Weighted clusters for a compass-type model on a bond-depleted checkerboard lattice, K = (0.5, 1, 1)

Spins 1/2 with Pauli matrices σ = (X, Y, Z) sit on an infinite checkerboard lattice with 1/2 of its bonds removed. Its 2D cell has four sites (A, B1, B2, C), and B1(1,0) is B1 shifted by (1,0) cells. Each cell's six bonds form three symmetry classes:
class 1, K₁ = 0.5: x-bond A–B2; y-bond A–B1 (making three-site paths)
class 2, K₂ = 1: x-bond A–B1(1,0); y-bond A–B2(1,0) (making three-site paths)
class 3, K₃ = 1: x-bond A–C; y-bond A–C(0,1) (making chains)
H = Σ K σᵞᵢσᵞⱼ counts each bond once. Here γ is the bond's own axis. Bound the ground-state energy per site, e.

Bounds are rounded outwards (lower ones down, upper ones up). Gaps and percentages come from the printed numbers.

Let k₁, k₂, k₃ be the means of ⟨σᵞσᵞ⟩ over each class. Then e = 0.25 k₁ + 0.5 k₂ + 0.5 k₃. A symmetry that permutes the bonds' axes permutes X, Y and Z with them, by a rotation that includes time reversal if the permutation is odd. A site's half of its bonds splits by axis into anticommuting sums, with norms (1.25, 1.25) at A, (0.5, 0.25) at B1 and (0.5, 0.5) at C. Their squares add, so e ≥ −(1/4)√(1.25² + 1.25²) − (1/2)√(0.5² + 0.25²) − (1/4)√(0.5² + 0.5²) ≥ −0.8983.

Any state bounds e from above. These repeat a unit along the given cell vectors, perhaps with commuting or disjoint gates on top, so that interval arithmetic can evaluate them on the infinite lattice.
optimized unit | repeated by | e ≤
four unentangled spins | (1,0) (0,1) | −0.6452
four spins with 6 commuting gates exp(−iθSᶻSᶻ), one a bond, in local axes | (1,0) (0,1) | −0.7138
one 16-site cluster | (2,0) (0,2) | −0.7060
one 16-site cluster joined by two 4-site gates | (2,0) (1,−2) | −0.7205

For Anderson's cluster bound, spread one cell's total couplings, 1 for k₁, 2 for k₂ and 2 for k₃, over the matching terms in a cluster, to make an operator W. Averaged over its symmetry copies, ⟨W⟩ = 4e in the ground state, so e ≥ λ/4 for its lowest eigenvalue λ. The weights can be tuned, and other terms added with weights that cancel over equivalent places, since neither changes that average. These are five of 35 clusters tried with tuned weights, each the best trade-off of bound and simplicity in its size range, except IV, picked as a weaker contrast:
I, A with four of its six neighbours and one further site: A, B1(1,0), B2(1,0), A(1,0), C, C(0,1)
II, a class-3 bond with five of its six neighbours and one further site: A, C, B1(1,0), B2, B2(1,0), A(0,−1), C(0,1), A(1,0)
III, A with its six neighbours and four further sites: A, B1, B2, A(−1,0), B1(1,0), B2(1,0), A(1,0), C, C(0,1), A(0,1), A(0,−1)
IV, a square with four of its eight neighbours and three further sites: A, B1, A(−1,0), B2, B1(−1,0), B2(−1,0), A(−2,0), C, C(0,1), A(0,1), A(0,−1)
V, an octagon with four of its 14 neighbours: A, B2, A(−1,0), C(−1,0), A(−1,−1), B1(0,−1), A(0,−1), C, B1(−1,0), B2(−1,−1), B1(1,0), B2(1,−1)

The table has certified lower bounds on e, with the number of free weights in brackets. The gap is from a row's best bound to the best trial state's energy, relative to that energy's magnitude, 0.7205.
cluster | sites | bonds by class | equal weights | tuned weights | added pair terms | added four-site terms | gap | seconds
I | 6 | 2+2+2 | −0.8005 | none free | none free | none free | 11% | <0.1
II | 8 | 3+2+3 | −0.8004 | −0.7850 (5) | −0.7821 (28) | not run | 8.5% | 0.5
III | 11 | 4+4+4 | −0.7989 | −0.7676 (3) | −0.7676 (17) | not run | 6.5% | 2
IV | 11 | 4+4+4 | −0.8097 | −0.7923 (3) | −0.7923 (14) | not run | 10% | 2
V | 12 | 4+4+4 | −0.9159 | −0.8113 (3) | −0.8017 (17) | not run | 11% | 12
On III, tuned weights close 40% of the gap from −0.7989 and added pair terms none. The 11 sites of III beat the 12 of V by 0.0341.

Number the sites of III from 1 to 11. Each row's terms share its weight evenly.
for | terms | equal weight | mean in a ground state of that W | tuned weight
k₁ | 1–2, 1–3 | 0.5 | −0.467 | 0.6
k₁ | 5–7, 6–7 | 0.5 | −0.641 | 0.4
k₂ | 1–5, 1–6 | 1 | −0.625 | 1.5
k₂ | 2–4, 3–4 | 1 | −0.692 | 0.5
k₃ | 1–8, 1–9 | 1 | −0.474 | 1.5
k₃ | 8–11, 9–10 | 1 | −0.849 | 0.5
Equal weights let k₃ be −0.849 on 8–11 but −0.474 on the equivalent 1–8. Tuning gives these two terms the weights 0.25 and 0.75, and both means become −0.622 in a mixture of the tuned W's lowest states. With these rounded weights, interval Cholesky factorization proves W ≥ −3.0706, so e ≥ −0.7677. The table's −0.7676 comes from a separate certificate, with the weights tuned to seven decimals.

The best lower bound is the table's entry for III with tuned weights, whose certificate isn't printed. So −0.7676 ≤ e ≤ −0.7205, which is 0.0753 to 0.1224 below the unentangled state's −0.6452. Diagonalizing 16 sites with periods (2,1) (2,−1) gives an uncertified −0.7407.
uncertified mean | optimum of cluster III | best trial state | difference × coefficient in e
k₁ | −0.5276 | −0.4628 | 0.0162
k₂ | −0.6496 | −0.6286 | 0.0105
k₃ | −0.6216 | −0.5810 | 0.0203
The last column adds up to 0.0470, which differs from cluster III's gap of 0.0471 owing to rounding.

Retuning cluster III, without added terms, at other values of K₃ gives these bounds, beside its uncertified means:
K₃ | e ≥ | k₁ | k₂ | k₃
0.25 | −0.5400 | −0.54 | −0.67 | −0.58
0.5 | −0.6141 | −0.53 | −0.66 | −0.60
0.75 | −0.6903 | −0.53 | −0.65 | −0.61
1.25 | −0.8456 | −0.53 | −0.64 | −0.63
1.5 | −0.9242 | −0.52 | −0.64 | −0.63
2 | −1.0828 | −0.52 | −0.63 | −0.64
Used as a trial state at another K₃, the original ground state has energy e + (0.5 k₃)(K₃ − 1), which can't be below that row's bound. Since e ≤ −0.7205, K₃ = 2 gives k₃ ≥ (−1.0828 + 0.7205)/0.5 ≥ −0.725 and K₃ = 0.25 gives k₃ ≤ (−0.5400 + 0.7205)/(−0.375) ≤ −0.481.